Gap at charge neutrality of a Dirac cone in a rectangular superlattice with plane group pg

In the infinite plane, H = σ·p + U + mσz with p = −i∇ and

U = 0.4 C₁ + 0.4 C₂
m = 0.2 − 0.1 C₃
C₁ = cos x
C₂ = sin x sin y
C₃ = sin 2y

The coordinates are the phases of the reciprocal basis vectors b₁ and b₂, the second anticlockwise of the first, and energies are in units of ħ|b₁| times the cone's velocity. Reciprocal vectors G = (h, j) have integer entries, and |G|² = h² + 1.5j². Number the bands in order as …, −1, 1, …, continuing from the bare cones. Bound Δ = min E₁(k) − max E₋₁(k). Γ is the point k = 0.

Bounds, including those on ‖W‖ and |k| below, are rounded outwards (lower ones down, upper ones up). Percentages and bounds on Δ come from the printed numbers.

Subdivision bounds the two entries of W = U + mσz: −0.42 ≤ 0.2 + 0.4 C₁ + 0.4 C₂ − 0.1 C₃ ≤ 0.82 and −0.82 ≤ −0.2 + 0.4 C₁ + 0.4 C₂ + 0.1 C₃ ≤ 0.42. So ‖W‖ ≤ 0.82.

H has no lowest level, so a truncated matrix A gives no bound by itself. In the window |E| < 0.72, and for |k| ≤ 0.791, an omitted wave keeps a margin d = |G| − 0.791 − 0.82 − 0.72. If every d is positive, the omitted block of H − E has an inverse between ±1/d, even while W is being switched on. So by the Schur complement, with N states kept, bands −1 and 1 lie between levels N/2 and N/2 + 1 of A − R and the same levels of A + R, where R = Σ W|p⟩⟨p|W/d over the omitted states. A bound counts only if it falls inside the window. Where a coarse search puts the edges:

states | least d | E₋₁ at (0, 0), in A | certified | E₁ at (0, 0), in A | certified
18 | (√4 − 0.791) − 1.54 ≈ −0.33 | −0.1653 | no bound | 0.1653 | no bound
42 | (√9 − 0.791) − 1.54 ≈ 0.67 | −0.16339 | [−0.16368, −0.16310] | 0.16339 | [0.16310, 0.16368]
102 | (√22 − 0.791) − 1.54 ≈ 2.36 | −0.16335 | [−0.16336, −0.16335] | 0.16335 | [0.16335, 0.16336]

In A, E₋₁ is too low with 18 or 42 states, and E₁ is too high with 18 or 42 states. The lattice's symmetries, with the spin turned to match and time reversed for each reflection, leave 1/2 of the zone, a quadrilateral with corners X = (1/2, 0), X′ = (−1/2, 0), S = (1/2, 1/2) and S′ = (−1/2, 1/2).

k | bare cones | E₋₁ | E₁
(0, 0) | 0, 0 | [−0.164, −0.163] | [0.163, 0.164]
X | −0.50, 0.50 | [−0.451, −0.450] | [0.450, 0.451]
(0, 1/2) | −0.61, 0.61 | [−0.541, −0.540] | [0.540, 0.541]
S | −0.79, 0.79 | [−0.618, −0.617] | [0.617, 0.618]

A is affine in k. On a triangle, the top Ritz value of A + R in the centre's states up to band −1 is convex, and so greatest at a corner. Six triangles give E₋₁ ≤ −0.133, as the four worst cells each keep the better bound that the same test gave on a larger cell, from which they were cut:

corners | top Ritz value there | bound kept from a larger cell
(0, 0), X′, (−1/4, 1/8) | −0.089, −0.435, −0.300 | −0.133 on X, X′, (0, 1/4)
(0, 0), (−1/4, 1/8), (0, 1/4) | −0.117, −0.276, −0.264 | −0.133 on X, X′, (0, 1/4)
(0, 1/4), X′, S′ | −0.210, −0.360, −0.549 | –
(1/4, 1/8), (0, 0), (0, 1/4) | −0.275, −0.117, −0.264 | −0.133 on X, X′, (0, 1/4)
X, (0, 0), (1/4, 1/8) | −0.434, −0.089, −0.299 | −0.133 on X, X′, (0, 1/4)
X, S, S′ | −0.210, −0.554, −0.297 | –

For E₁, add to A − R a large multiple of the projector on the centre's states up to band −1. By its rank, the least eigenvalue is still at most the level that bounds E₁. That is concave, and so least at a corner. Six triangles give E₁ ≥ 0.131, as the four worst cells each keep the better bound that the same test gave on a larger cell, from which they were cut:

corners | least eigenvalue there | bound kept from a larger cell
(0, 0), X′, (−1/4, 1/8) | 0.089, 0.434, 0.299 | 0.131 on X, X′, (0, 1/4)
(0, 0), (−1/4, 1/8), (0, 1/4) | 0.117, 0.275, 0.264 | 0.131 on X, X′, (0, 1/4)
(0, 1/4), X′, S′ | 0.210, 0.359, 0.549 | –
(1/4, 1/8), (0, 0), (0, 1/4) | 0.275, 0.117, 0.264 | 0.131 on X, X′, (0, 1/4)
X, (0, 0), (1/4, 1/8) | 0.435, 0.089, 0.300 | 0.131 on X, X′, (0, 1/4)
X, S, S′ | 0.209, 0.551, 0.292 | –

Conversely, E₋₁ ≥ −0.1633554 at Γ and E₁ ≤ 0.1633554 there too, so Δ ≤ 0.3267108. The slack is the distance to that, as a share of its size. Now bisect the worst cell repeatedly, each half keeping its parent's bound if that is better.

triangles | max E₋₁ ≤ | min E₁ ≥ | Δ ≥ | slack | time
6 + 6 | −0.133 | 0.131 | 0.264 | 19% | 0.2 s
24 + 24 | −0.158 | 0.158 | 0.316 | 3.3% | 1.1 s
100 + 100 | −0.1633531 | 0.1633531 | 0.3267062 | 0.0014% | 4.3 s

So 0.3267062 ≤ Δ ≤ 0.3267108. Discarding the cells whose bounds rule them out puts the maximum within 0.0046 of Γ and the minimum within 0.0046 of Γ, up to symmetry.